Cutting phthalimide into fragments: lower bounds in the Hubbard model

The molecule is C₈H₅NO₂, with the SMILES O=C1NC(=O)c2ccccc21. Its 11 heavy atoms, numbered in that order, have one π orbital each, and the 12 bonds are 1–2–3–4–5, 6–7–8–9–10–11, 2–11, 4–6 and 6–11. The Hamiltonian is H = −t Σ hᵢⱼ + Σ εᵢnᵢ + U Σ nᵢ↑nᵢ↓, where hᵢⱼ = Σσ (c†ᵢσ cⱼσ + h.c.) hops along a bond. Here t = 1 and U = 4, so energies are in units of t. The site energy εᵢ is −1 on oxygens 1 and 5, −3.5 on nitrogen 3, and 0 elsewhere.

We bound E₀, the lowest energy of this finite lattice model with 12 π electrons, using interacting pieces of at most six atoms.

Bounds are rounded outwards (lower ones down, upper ones up). Gaps and percentages come from the printed numbers.

From above, the best determinant found, which breaks spin symmetry with |n↑ − n↓| up to 0.82, gives −10.339 and a Lanczos vector of spin 0 over 213,444 determinants gives E₀ ≤ −11.623, with a hopping energy of −11.4. For a lower bound, put xᵢ = nᵢ − 1 and qᵢ = xᵢ²/2. Since Σxᵢ = 1, the on-site terms equal 4Σqᵢ − x₁ − 3.5x₃ − x₅ − 3.5, and any multiple μ(Σxᵢ − 1) can be subtracted. If H is cut into pieces, E₀ is at least the sum of their lowest eigenvalues, each taken over all electron numbers N and spins S (Anderson's bound).

Start with the stars (an atom and its neighbours). A piece that lies inside a larger one is dropped. Each term is shared equally among those of the nine pieces that contain it. Here μ = 0, which leaves a constant of −3.5. Like pieces share a row.

piece | how many | N, S | energy ≥
−h₁₂ − (1/2)(h₂₃ + h₂,₁₁) + 4q₁ + (4/3)(q₂ + q₃) + q₁₁ − x₁ − (7/6)x₃ | 2 | 5, 1/2 | −1.980
−(1/2)(h₂₃ + h₃₄) + (4/3)(q₂ + q₃ + q₄) − (7/6)x₃ | 1 | 3, 1/2 | −0.988
−(1/2)(h₂,₁₁ + h₆,₁₁ + h₁₀,₁₁) + (4/3)(q₂ + q₁₀) + q₆ + q₁₁ | 2 | 4, 1 | −1.116
−(1/2)(h₆₇ + h₇₈) + q₆ + (4/3)(q₇ + q₈) | 2 | 3, 1/2 | −0.825
−(1/2)(h₇₈ + h₈₉) + (4/3)(q₇ + q₈ + q₉) | 2 | 3, 1/2 | −0.794

So E₀ ≥ −3.5 − 2×1.980 − 0.988 − 2×1.116 − 2×0.825 − 2×0.794 = −13.918. The pieces' ground states disagree: ⟨h₂₃⟩ is 0.63 in {1, 2, 3, 11} but 1.20 in {2, 3, 4} (the symmetry-averaged trial state has 0.61), and ⟨q₃⟩ is 0.217 in {2, 3, 4} but 0.452 in {3, 4, 5, 6} (the trial state has 0.414). Moving a little of a term to the piece where it contributes the higher energy raises the sum.

The next table tunes the shares, then adds a free-electron piece that spans the whole graph (its minimum is −Σ|one-electron levels|), and then lets overlapping pieces trade terms Sᵢ·Sⱼ, xᵢxⱼ and longer hops that cancel in the sum. Each entry has its own tuned μ. A linking piece is a bond that those rings miss, with its neighbours if that makes at most six.

pieces | how many | atoms in each | equal | tuned | free piece | trades | gap/hopping energy | seconds
bonds | 12 | 2 | −19.166 | −18.908 | −15.864 | −15.864 | 37% | 0.5
stars | 9 | 3–4 | −13.903 | −12.740 | −12.735 | −12.634 | 8.9% | 0.8
connected triples | 17 | 3 | −15.021 | −13.842 | −13.661 | −13.555 | 17% | 1.8
pentagons and hexagons with linking pieces | 4 | 4–6 | −13.090 | −12.621 | −12.614 | −12.516 | 7.8% | 3.2
connected sets of four | 27 | 4 | −14.676 | −12.563 | −12.563 | −12.334 | 6.2% | 7.9
bonds with all their neighbours | 10 | 4–6 | −13.612 | −12.296 | −12.296 | −12.075 | 4.0% | 15

For the bonds with all their neighbours, the three steps remove 66%, 0% and 11% of the equal shares' gap. The connected sets of four end above the pentagons and hexagons with linking pieces, although the latter have up to six atoms.

Here is a whole certificate on the bonds with all their neighbours, with the shares from the column “tuned” rounded. Here μ = −0.04, which leaves a constant of −3.54. Copies are images under the symmetry (1↔5, 2↔4, 6↔11, 7↔10, 8↔9). A piece's slack is its mean in the symmetry-averaged trial state less its bound.

piece | copies | N, S | energy ≥ | slack
−0.37h₁₂ − 0.42h₂₃ − 0.19h₂,₁₁ − 0.23h₃₄ + 1.43q₁ + 1.53q₂ + 1.45q₃ + 0.02q₄ − 0.01q₁₁ − 0.41x₁ − 0.05x₂ − 1.45x₃ − 0.06x₄ | 2 | 6, 1 | −1.327 | 0.020
−0.63h₁₂ − 0.35h₂₃ − 0.62h₂,₁₁ − 0.25h₆,₁₁ − 0.29h₁₀,₁₁ + 2.57q₁ + 2.47q₂ + 0.55q₃ + 0.23q₁₀ + 2.13q₁₁ − 0.55x₁ + 0.15x₂ − 0.28x₃ + 0.01(x₆ + x₁₀) + 0.02x₁₁ | 2 | 6, 0 | −1.275 | 0.094
−0.04(h₂,₁₁ + h₄₆) − 0.05(h₆₇ + h₁₀,₁₁) − 0.1h₆,₁₁ + 0.37(q₆ + q₁₁) + 0.04(q₇ + q₁₀) | 1 | 6, 0 | −0.171 | 0.027
−0.15h₂,₁₁ − 0.2h₆,₁₁ − 0.25h₉,₁₀ − 0.46h₁₀,₁₁ − 0.02q₂ + 0.13q₆ + 0.28q₉ + 1.69q₁₀ + 1.56q₁₁ + 0.01x₁₁ | 2 | 5, 1/2 | −0.678 | 0.096
−0.2h₆₇ − 0.68h₇₈ − 0.44h₈₉ − 0.18q₆ + 1.99q₇ + 2.67q₈ + 0.59q₉ + 0.01x₈ | 2 | 4, 0 | −0.925 | 0.105
−0.07(h₇₈ + h₉,₁₀) − 0.12h₈₉ + 0.05(q₇ + q₁₀) + 0.46(q₈ + q₉) + 0.03(x₇ + x₈ + x₉ + x₁₀) | 1 | 4, 0 | −0.181 | 0.021

So E₀ ≥ −3.54 − 2×1.327 − 2×1.275 − 0.171 − 2×0.678 − 2×0.925 − 0.181 = −12.302. The slacks of all copies add up to 0.678, which is this certificate's gap up to rounding, and 31% of that lies in the piece on {6, 7, 8, 9} and its image. The best entry in the table of all the cuts gives −12.075 ≤ E₀ ≤ −11.623.